Forces and potentials from energy bounds for ¹Σ⁺ and ³Σ⁺ in BeHe₂⁶⁺ (line with spacings R and 2R, R = 1 bohr)

Two electrons move in the continuum around fixed nuclei: He(1), He(2) and Be lie on a line in that order, with spacings R and 2R, where R = 1. In atomic units Ĥ = h₁ + h₂ + 1/r₁₂, with h = −∇²/2 − 2/r_He(1) − 2/r_He(2) − 4/r_Be. Energies omit the nuclear repulsion, 4/1 + 8/2 + 8/3 ≈ 10.667. The point group is C∞v, of whose rotations about the z axis only multiples of 45° are used to sort the states. In each of the sectors ¹Σ⁺ (totally symmetric) and ³Σ⁺, the levels are E₀ ≤ E₁ ≤ …, with each multiplet counted once. What does an enclosure of E₀ prove about the exact state?

Bounds are rounded outwards (lower ones and ρ down, upper ones up), and the factor 2λ + 2c − s is rounded up. Relative widths come from the printed numbers.

Certified lower bounds on the levels of h include −9.674 (1σ), −6.131 (2σ), −4.552 (3σ) and −3.547 (4σ). Their sums bound the levels of Ĥ, as the repulsion is positive. Bazley's projection, 1/r₁₂ ≥ (Q r₁₂ Q)⁻¹ with Q spanned by the pairs of 34 orbitals, restores part of it:

sector | some low configurations without repulsion | Bazley's E₀ ≥ | Bazley's E₁ ≥
¹Σ⁺ | (1σ)² −19.348, 1σ 2σ −15.805, 1σ 3σ −14.226 | −17.232 | −15.353
³Σ⁺ | 1σ 2σ −15.805, 1σ 3σ −14.226, 1σ 4σ −13.221 | −15.357 | −13.705

A normalized ψ of K correlated Gaussians has λ = ⟨Ĥ⟩ and r = (Ĥ − λ)ψ. Even with half its kinetic energy, h is certified to stay above −21. So with T the electrons' kinetic energy and any s > 0, Ĥ + c ≥ (T + s)/2 for c = 42 + s/2. Given ρ ≤ E₁ and μ ≥ ⟨r|(Ĥ + c)⁻¹|r⟩, the weighted Temple inequality bounds λ − E₀ by ε = μ(ρ + c)/(ρ − λ). Where Bazley's bound on E₀ is closer, ε is the distance to that. The part χ of ψ orthogonal to the exact state lies above ρ and has ⟨χ|Ĥ − E₀|χ⟩ ≤ ε, so ‖χ‖² ≤ b = ε/(ρ − λ) and ⟨χ|T|χ⟩ ≤ τ = 2ε + (2λ + 2c − s)b. By hydrogen's inequality ⟨χ|1/r|χ⟩ ≤ ‖χ‖‖∇χ‖, its 1/r₁₂ is at most √(bτ), and its Σ1/r over both electrons twice that. For an operator A ≥ 0, √⟨A⟩ obeys the triangle inequality, so the exact mean lies between the two values (√⟨ψ|A|ψ⟩ ± √⟨χ|A|χ⟩)², once the larger is divided by 1 − b. Each step is rounded outwards, with μ covering the rounding of λ, and each ± has one more unit in its last digit for the rounding of the root before it.

¹Σ⁺ has ρ = −15.353, s = 10 and c = 47. Some smaller bases give:

K | λ | μ | ε | b | τ | √(T in ψ) ± √τ | exact T
16 | −17.0037 | 0.00371 | 0.0712 | 0.0432 | 2.31 | 3.69 ± 1.53 | [4, 29]
32 | −17.00530 | 0.000482 | 0.00924 | 0.00560 | 0.299 | 3.687 ± 0.548 | [9.8, 18.1]
64 | −17.005493 | 4.03×10⁻⁵ | 0.000772 | 0.000468 | 0.0250 | 3.687 ± 0.160 | [12.4, 14.9]

At K = 128 (8.0 s), λ = −17.0055081 and μ = 3.10×10⁻⁶. Rounding up, ε = 0.0000594, b = 0.0000594/1.6525081 = 3.60×10⁻⁵, τ = 2·0.0000594 + 49.99·3.60×10⁻⁵ = 0.00192 and √(bτ) = 0.000263.

A | mean in ψ | its root ± √(bound in χ) | exact mean | relative width
T | 13.59300 | 3.6869 ± 0.0440 | [13.27, 13.93] | 4.9%
1/r₁₂ | 2.18051 | 1.4767 ± 0.0164 | [2.132, 2.230] | 4.5%
Σ1/r_He(1) | 0.67228 | 0.8199 ± 0.0231 | [0.634, 0.711] | 11%
Σ1/r_He(2) | 1.01371 | 1.0068 ± 0.0231 | [0.967, 1.061] | 9.3%
Σ1/r_Be | 7.35175 | 2.7114 ± 0.0231 | [7.22, 7.48] | 3.5%

³Σ⁺ has ρ = −13.705, s = 10 and c = 47. Some smaller bases give:

K | λ | μ | ε | b | τ | √(T in ψ) ± √τ | exact T
32 | −15.3449 | 0.00419 | 0.0121 | 0.00738 | 0.418 | 3.227 ± 0.648 | [6.6, 15.2]
64 | −15.34679 | 0.000400 | 0.00812 | 0.00495 | 0.281 | 3.227 ± 0.532 | [7.2, 14.3]
128 | −15.346946 | 2.66×10⁻⁵ | 0.000540 | 0.000329 | 0.0187 | 3.227 ± 0.138 | [9.5, 11.4]

At K = 256 (28 s), λ = −15.3469555 and μ = 3.90×10⁻⁶. Rounding up, ε = 0.0000791, b = 0.0000791/1.6419555 = 4.82×10⁻⁵, τ = 2·0.0000791 + 53.31·4.82×10⁻⁵ = 0.00273 and √(bτ) = 0.000363.

A | mean in ψ | its root ± √(bound in χ) | exact mean | relative width
T | 10.41363 | 3.2270 ± 0.0524 | [10.07, 10.76] | 6.6%
1/r₁₂ | 0.44148 | 0.6644 ± 0.0192 | [0.416, 0.468] | 12%
Σ1/r_He(1) | 1.82056 | 1.3493 ± 0.0271 | [1.74, 1.90] | 8.8%
Σ1/r_He(2) | 2.40143 | 1.5497 ± 0.0271 | [2.31, 2.49] | 7.5%
Σ1/r_Be | 4.43952 | 2.1070 ± 0.0271 | [4.32, 4.56] | 5.4%

The total energy E is E₀ ∈ [λ − ε, λ] plus the centres' own [10.6666, 10.6667]. The virial theorem gives the force on a uniform stretch, −R dE/dR = E + ⟨T⟩:

state | E | E + ⟨T⟩ | dE/dR | the frame tends to
¹Σ⁺ | [−6.3390, −6.3388] | [6.9310, 7.5912] | [−7.60, −6.93] | expand
³Σ⁺ | [−4.6805, −4.6802] | [5.3895, 6.0798] | [−6.08, −5.38] | expand

The exact means are ordered as follows.
T: ³Σ⁺ < ¹Σ⁺
1/r₁₂: ³Σ⁺ < ¹Σ⁺
Σ1/r_He(1): ¹Σ⁺ < ³Σ⁺
Σ1/r_He(2): ¹Σ⁺ < ³Σ⁺
Σ1/r_Be: ³Σ⁺ < ¹Σ⁺